Lower bounds from spin-reflection positivity for a C₁₀H₁₀ hydrocarbon with one square in the Pariser–Parr–Pople model

The molecule is C₁₀H₁₀, with the SMILES C=CC(=C)C1=CC(=C)C1=C. Its 10 carbons, numbered in that order, have one π orbital each, and the 10 bonds are 1–2–3–4, 5–6–7–8, 9–10, 3–5, 5–9 and 7–9. The Hamiltonian is H = −Σ tᵢⱼhᵢⱼ + U Σ nᵢ↑nᵢ↓ + Σ Vᵢⱼ(nᵢ − 1)(nⱼ − 1), where hᵢⱼ = Σσ (c†ᵢσ cⱼσ + h.c.) hops along a bond. The hopping tᵢⱼ is 2.2 eV on 2–3, 3–5, 5–9, 6–7 and 7–9, and 2.6 eV on the other bonds, with U = 11.26 eV. The geometry is idealized as flat, with bonds of 1.4 Å, regular rings, radial bonds from the rings and 120° angles in the chains; 1–2–3–5 and 2–3–5–9 are trans. The last sum has each pair of atoms once. At r Å apart, Vᵢⱼ is Ohno's form U/√(1 + (Ur/14.4)²) rounded to 0.01 eV, which at the shortest distances gives 7.59 eV at 1.40 Å, 6.11 eV at 1.98 Å and 5.25 eV at 2.425 Å.

E(M) is the lowest energy of this finite lattice model with 10 π electrons and Sᶻ = M, that is, with total spin at least M. We certify these energies and the spin gap.

Bounds are rounded outwards (lower ones down, upper ones up), unless marked ≈. Differences and percentages come from the printed numbers, and errors marked < are rounded up.

Atoms 1, 3, 6, 8 and 9 form one sublattice, against five in the other, and we start from half the difference, M = 0. Exchange particles and holes for the down spins, with a sign on one sublattice. A state becomes a 252×252 matrix W, indexed by the occupations a of five up electrons and b of five down holes. H acts as L(W) = TW + WT + D∘W, where T is the spinless hopping, ∘ multiplies entries, and D(a, b) = ½Σᵢⱼ Vᵢⱼ(aᵢ − bᵢ)(aⱼ − bⱼ) with Vᵢᵢ = 11.26 eV. Moving one electron from atom 1 to 2 costs D = 11.26 − 7.59 = 3.67 eV. The matrix V has no eigenvalue below 1.65 eV, so the cross term −a·Vb is minus a Gram matrix.

Replacing a Hermitian W by |W| can't raise that term and changes no other, so some lowest state has W₀ ⪰ 0 (Lieb). If W ≻ 0 and L(W) ⪰ eW, then E(0) tr(W₀W) = tr(W₀L(W)) ≥ e tr(W₀W). This matrix form of Barta's bound needs only 252×252 factorizations for 63,504 amplitudes. The Hückel levels are ±5.609, ±4.047, ±2.186, ±1.982 and ±1.208 eV. W = 1 has L(W) = 2T, so the lowest five give e ≈ 2×(−15.032) = −30.064 eV. The best determinant found gives −19.97866 eV and a converged Lanczos vector −21.62272 eV. Errors below are measured from the latter, as shares of the correlation energy between the two, 1.64406 eV.

The matrix exp(−βT) is a projected spin-density-wave state, and multiplying its entries by exp(−gD), a Jastrow factor, keeps it positive (β and g are in 1/eV). With tr W² = 1 and δ = 10⁻⁷ added to the diagonal, the largest e and the Rayleigh quotient bracket E(0) (a dash is below −100):

β | g = 0 | g = 0.02 | g = 0.05 | g = 0.07 | g = 0.1
0.3 | [−30.4, −19.0] | [−23.7, −18.8] | [−23.2, −18.2] | [−23.5, −17.7] | [−24.0, −16.9]
0.5 | [–, −20.3] | [−67, −20.62] | [−24.1, −20.70] | [−22.39, −20.5] | [−23.1, −20.1]
0.7 | [–, −20.3] | [–, −20.86] | [−39, −21.26] | [−24.6, −21.33] | [−23.2, −21.18]
1.5 | [–, −19.8] | [–, −20.5] | [−66, −21.17] | [−47, −21.41] | [−34, −21.49]
3 | [–, −19.7] | [–, −20.4] | [–, −21.12] | [−87, −21.37] | [−70, −21.47]
10 | [–, −19.7] | [–, −20.4] | [–, −21.12] | [–, −21.37] | [–, −21.47]

The best lower bound here, at β = 0.5 and g = 0.07, errs by 47%, and the best upper bound, at β = 1.5 and g = 0.1, by 8.1%. The latter state's own lower bound is worse than that of W = 1. Lanczos vectors grown from W = 1 needn't be positive, so δ is tuned for their lower bounds.

steps | least eigenvalue of W | δ | E(0) ≥ | error | E(0) ≤ | error
4 | −0.05 | 0.1 | −24.84 | 196% | −17.383 | 258%
8 | −0.01 | 0.1 | −23.02 | 85% | −21.393 | 14%
12 | −0.003 | 0.03 | −23.28 | 101% | −21.6185 | 0.26%
16 | −2×10⁻⁴ | 0.003 | −22.35 | 44% | −21.62258 | 0.0085%
24 | −6×10⁻⁶ | 10⁻⁴ | −21.645 | 1.4% | −21.62272 | <0.0007%

After 71 Lanczos steps, W's eigenvalues begin 0.922, 0.212, 0.179, 0.158 and 0.141, and two of the 252 are below 10⁻⁷. With δ = 10⁻⁹ it proves −21.62274 ≤ E(0) ≤ −21.62272 eV, in 0.4 s. Other sectors go the same way.

M | size of W | free electrons | E(M) ≥ | E(M) ≤ | E(M) − E(M − 1)
0 | 252 | −30.064 | −21.6228 | −21.6227 | –
1 | 210 | −27.648 | −19.5920 | −19.5919 | [2.0307, 2.0309]
2 | 120 | −23.684 | −16.7065 | −16.7064 | [2.8854, 2.8856]
3 | 45 | −19.312 | −13.5737 | −13.5736 | [3.1327, 3.1329]
4 | 10 | −11.218 | −7.8355 | −7.8354 | [5.7381, 5.7383]
5 | 1 | 0.000 | 0.0000 | 0.0000 | [7.8354, 7.8355]

So the ground state is a singlet, and the lowest state of higher spin is 2.0307 to 2.0309 eV above it, against 2.416 eV for free electrons.